Hydrogen in a hard sphere with a square-planar field and a magnetic field

In atomic units and without spin, H = ½(p + A)² − 1/r + 10(x⁴ − 6x²y² + y⁴), with A = 5(−y, x, 0), in the continuum ball r < 1, with ψ = 0 at its wall. Enclose E, the lowest level with L_z ≡ 0 mod 4 and even parity in z. Levels are counted within that sector.

Bounds are rounded outwards (lower ones and floors down, upper ones up). Gaps come from the printed numbers.

Split off U = 10(x⁴ − 6x²y² + y⁴) + 12.5(x² + y²), which is at least −10 in the ball. The rest, including 5L_z, separates, and local energies bound its first levels:
level | orbital (m) | at least | with U = −10
1 | 1s | 2.37 | −7.63
2 | 5g (−4) | 12.03 | 2.03
3 | 3d (0) | 14.96 | 4.96
4 | 2s | 16.57 | 6.57
5 | 5g (0) | 32.03 | 22.03

Try f = (1 − r)Y(0, 0), where Y(ℓ, m) are normalized spherical harmonics with Condon–Shortley signs.
  (x⁴ − 6x²y² + y⁴)Y(0, 0) = r⁴[(4√70/105)Y(4, 4) + (4√70/105)Y(4, −4)], and ⟨r⁴⟩ = 5/42.
  (x² + y²)Y(0, 0) = r²[(2/3)Y(0, 0) − (2√5/15)Y(2, 0)], and ⟨r²⟩ = 2/7.
With ⟨½p²⟩ = 5 and ⟨1/r⟩ = 5/2, E ≤ 5 − 2.5 + 50/21 ≤ 4.89, and the variance is 13.47. Temple's bound E ≥ ⟨H⟩ − variance/(ρ − ⟨H⟩) needs a floor ρ under level 2 but above ⟨H⟩, and 2.03 is too low.

To raise it, replace U by sU − 10(1 − s), so that every level rises with s. A floor ρ for one level then stays valid at larger s. There, each negative root of (H − ρ)v = μ(H − ρ)²v in a basis gives a floor ρ + 1/μ for one of the levels below (Lehmann). With 144 polynomials, and each s chosen beforehand from their Ritz values:
s | floor used | new floors, from level 1 | seconds, given the matrices
1 | 22.03 for level 5 | 4.24, 16.76, 17.51, 20.17 | 0.008
With ρ = 16.76 as the floor for level 2, the single function f gives about 4.881 − 13.47/11.88, so E ≥ 3.7. Two orthogonal functions, each normalized, do better:
function | row of H | row of H² | coefficient
(1 − r)Y(0, 0) | 4.881, 2.898 | 37.298, 92.205 | 15
(1 − r)(r − 1/2)Y(0, 0) | 2.898, 20.278 | 92.205, 582.928 | −2
That mixture has ⟨H⟩ ≈ 1005.457/229 ≈ 4.391, ⟨H²⟩ ≈ 5191.462/229 ≈ 22.670 and variance 3.39, so 4.11 ≤ E ≤ 4.40.

Lehmann's lower bound is Temple's for the best mixture. Here it and Ritz's upper bound use polynomials in r, x, y and z that vanish at the wall, and Δ ≈ 12.5 is the distance to level 2.
degree | functions | Lehmann from 16.76 | Ritz | gap/Δ | seconds, given the matrices
1 | 1 | 3.7 | 4.9 | 0.096 | 0.003
2 | 2 | 4.11 | 4.36 | 0.020 | 0.004
3 | 4 | 4.17 | 4.29 | 0.0096 | 0.004
4 | 6 | 4.234 | 4.259 | 0.0020 | 0.004
5 | 11 | 4.2400 | 4.2490 | 7.2e-4 | 0.004
7 | 24 | 4.24484 | 4.24507 | 1.8e-5 | 0.004
9 | 45 | 4.244995 | 4.245015 | 1.6e-6 | 0.005
11 | 76 | 4.24500045 | 4.24500086 | 3.3e-8 | 0.008
The first floor, 2.03, is below E itself.

The best function has ⟨x⁴ − 6x²y² + y⁴⟩ ≈ −0.00259 (f has 0) and ⟨x² + y²⟩ ≈ 0.136 (f has 0.190), and its largest weights are 0.9933 on Y(0, 0), 0.0058 on Y(2, 0), 7.5e-4 on Y(4, −4), 4.8e-5 on Y(4, 4) and 1.6e-5 on Y(4, 0) (uncertified).

Scaling the applied fields:
factor | steps in s | level 2's floor before | after | lower | upper
0.1 | 0 | 13.96 | 13.96 | 2.3948 | 2.3949
0.3 | 1 | 11.96 | 15.18 | 2.5602 | 2.5603
0.7 | 1 | 7.96 | 15.99 | 3.3422 | 3.3423
1 | 1 | 2.03 | 16.76 | 4.2450 | 4.2451
1.3 | 4 | −6.97 | 15.38 | 5.3326 | 5.3327